Building a superpotential for the Haken exciton potential, one function at a time

In the continuum in three dimensions, H = −½∇² + V(r) in atomic units, with V(r) = −(1 + 2(e^(−0.5r) + e^(−r)))/r. Bound the lowest level E with ℓ = 3 and with ℓ = 6 by factorizing H. Errors are relative to the binding energy.

Bounds are rounded outwards (lower ones down, upper ones up). Errors come from the printed numbers, unless stated otherwise.

For ℓ = 3 and any φ(r), let A = d/dr − 4/r + φ. On reduced radial functions H = ½A†A + L, where L = V + ½(φ′ + 8φ/r − φ²), so E ≥ inf L (Barta), as A†A ≥ 0. If the solution of Au = 0 has a finite norm and energy, it gives the upper bound ⟨L⟩. Maximizing inf L is a convex problem. Of 27 candidate terms, each step adds the one that does best and can be rounded and proved in interval arithmetic, with near ties going to the shorter formula. A few of the others, picked by rank, are compared with it, using unrounded and uncertified optima. The tables give each step's bounds, L at a few radii, and the time to round and prove the lower bound. Errors are measured from the middle of the node count's interval.

1. Alone, 1/√r leaves an error of 12%. Using 1/(5 + r) instead would make it 2.2 times as large, and using 1/r instead would make it 2.5 times as large. With φ = 1/√r, L = 3.75/r^(3/2) − 1.5/r − 2e^(−0.5r)/r − 2e^(−r)/r ≥ −0.0357, tightest at r ≈ 14. Here u = r⁴ exp(−2√r).
2. Adding r/(25 + r²) removes 85% of the error. That gain would be about as large with r e^(−0.2r), 81% with r e^(−0.01r²) and under 1% with 1/r. With φ = 2.3/√r − 5.45r/(25 + r²), L = 8.625/r^(3/2) − 3.645/r − 2e^(−0.5r)/r − 24.525/(25 + r²) + 12.535√r/(25 + r²) − 2e^(−r)/r − 9.40125r²/(25 + r²)² ≥ −0.03248, tightest at r ≈ 9.0 and 18. Here u = r⁴ (25 + r²)^(2.725) exp(−4.6√r).
3. Adding r e^(−0.02r) removes 95% of the error. That gain would be 85% as large with r e^(−0.0004r²), 58% with a constant and under 1% with 1/r. With φ = 1.02/√r − 1.245r/(25 + r²) + 0.00655r e^(−0.02r), φ′ = −0.51/r^(3/2) + 1.245(5 + r)(r − 5)/(25 + r²)² + 0.000131(50 − r)e^(−0.02r) and L ≥ −0.031919, tightest at r ≈ 12 and 26.
4. Adding r e^(−0.0004r²) removes 45% of the error. That gain would be 60% as large with r/(2500 + r²). With φ = 1.04/√r − 1.33r/(25 + r²) + 0.00794r e^(−0.02r) − 0.001119r e^(−0.0004r²), φ′ = −0.52/r^(3/2) + 1.33(5 + r)(r − 5)/(25 + r²)² + 0.0001588(50 − r)e^(−0.02r) + 0.0000008952(r² − 1250)e^(−0.0004r²) and L ≥ −0.031907, tightest at r ≈ 14 and 24.
5. Adding r e^(−0.04r²) removes 78% of the error. That gain would be 42% as large with r/(100 + r²). With φ = 1.006/√r − 1.234r/(25 + r²) + 0.00934r e^(−0.02r) − 0.0020374r e^(−0.0004r²) + 0.00116r e^(−0.04r²), φ′ = −0.503/r^(3/2) + 1.234(5 + r)(r − 5)/(25 + r²)² + 0.0001868(50 − r)e^(−0.02r) + 0.00000162992(r² − 1250)e^(−0.0004r²) + 0.0000464(25 − 2r²)e^(−0.04r²) and L ≥ −0.0318957, tightest at r ≈ 7.9, 16 and 26.

A validated node count gives −0.0318924278 < E < −0.0318924277.
step | lower | error | upper | error | L(6) | L(11) | L(17) | L(23) | L(40) | time
1 | −0.0357 | 12% | −0.0304 | 4.7% | −0.0123 | −0.0343 | −0.0348 | −0.0312 | −0.0227 | 20 ms
2 | −0.03248 | 1.8% | −0.03153 | 1.1% | −0.02772 | −0.03229 | −0.03245 | −0.03225 | −0.02903 | 50 ms
3 | −0.031919 | 0.083% | −0.03189223 | 0.00062% | −0.031894 | −0.031914 | −0.031885 | −0.031907 | −0.031347 | 0.1 s
4 | −0.031907 | 0.046% | −0.03189230 | 0.00040% | −0.031905 | −0.031891 | −0.031902 | −0.031906 | −0.031563 | 0.1 s
5 | −0.0318957 | 0.010% | −0.0318924179 | 0.000031% | −0.0318802 | −0.0318878 | −0.0318950 | −0.0318942 | −0.0318501 | 0.3 s

Refitting without one term multiplies the final unrounded error by ∞ (1/√r), 230 (r/(25 + r²)), 25 (r e^(−0.02r)), 7.7 (r e^(−0.0004r²)) and 4.3 (r e^(−0.04r²)). At step 5 the dual optimum (uncertified), the lowest-energy distribution that these terms can't rule out, puts probabilities 0.002, 0.121, 0.632 and 0.245 at r ≈ 3.61, 7.93, 15.5 and 26.2. Its ⟨r⟩ ≈ 17.2 and ⟨V⟩ ≈ −0.0668 compare with the true 17.3 and −0.0668.

For ℓ = 6, L = V + ½(φ′ + 14φ/r − φ²).

1. Alone, 1/√r leaves an error of 7.6%. Using 1/(10 + r) instead would make it 1.7 times as large, and using 1/r instead would make it 2.1 times as large. With φ = 1/√r, L = 6.75/r^(3/2) − 1.5/r − 2e^(−0.5r)/r − 2e^(−r)/r ≥ −0.01098, tightest at r ≈ 46. Here u = r⁷ exp(−2√r).
2. Adding r e^(−0.01r) removes 97% of the error. That gain would be 99% as large with r/(10000 + r²). With φ = 0.51/√r + 0.00234r e^(−0.01r), L = 3.4425/r^(3/2) − 1.13005/r + 0.01755e^(−0.01r) − 0.0011934√r e^(−0.01r) − 0.0000117r e^(−0.01r) − 0.0000027378r²e^(−0.02r) − 2e^(−0.5r)/r − 2e^(−r)/r ≥ −0.010227, tightest at r ≈ 36 and 66. Here u = r⁷ exp(−1.02√r + 23.4e^(−0.01r) + 0.234r e^(−0.01r)).
3. Adding r/(10000 + r²) removes 48% of the error. That gain would be 74% as large with r e^(−0.0025r²). With φ = 0.449/√r + 0.0055r e^(−0.01r) − 21.846r/(10000 + r²), φ′ = −0.2245/r^(3/2) + 0.000055(100 − r)e^(−0.01r) + 21.846(100 + r)(r − 100)/(10000 + r²)² and L ≥ −0.010216, tightest at r ≈ 37 and 62.

A validated node count gives −0.010204111 < E < −0.010204110.
step | lower | error | upper | error | L(20) | L(39) | L(51) | L(66) | L(90) | time
1 | −0.01098 | 7.6% | −0.00985 | 3.5% | 0.00046 | −0.01075 | −0.01088 | −0.01014 | −0.00876 | 20 ms
2 | −0.010227 | 0.22% | −0.01020339 | 0.0071% | −0.00895 | −0.010223 | −0.010211 | −0.010227 | −0.010086 | 50 ms
3 | −0.010216 | 0.12% | −0.0002 | 98% | −0.009489 | −0.010215 | −0.010212 | −0.010214 | −0.010102 | 0.1 s

At step 2 the dual optimum (uncertified), the lowest-energy distribution that these terms can't rule out, puts probabilities 0.44 and 0.56 at r ≈ 37.5 and 64.3. Its ⟨r⟩ ≈ 52.5 and ⟨V⟩ ≈ −0.0204 compare with the true 52.5 and −0.0204.

These factorizations alone put the excitation energy between 0.021676 and 0.021693.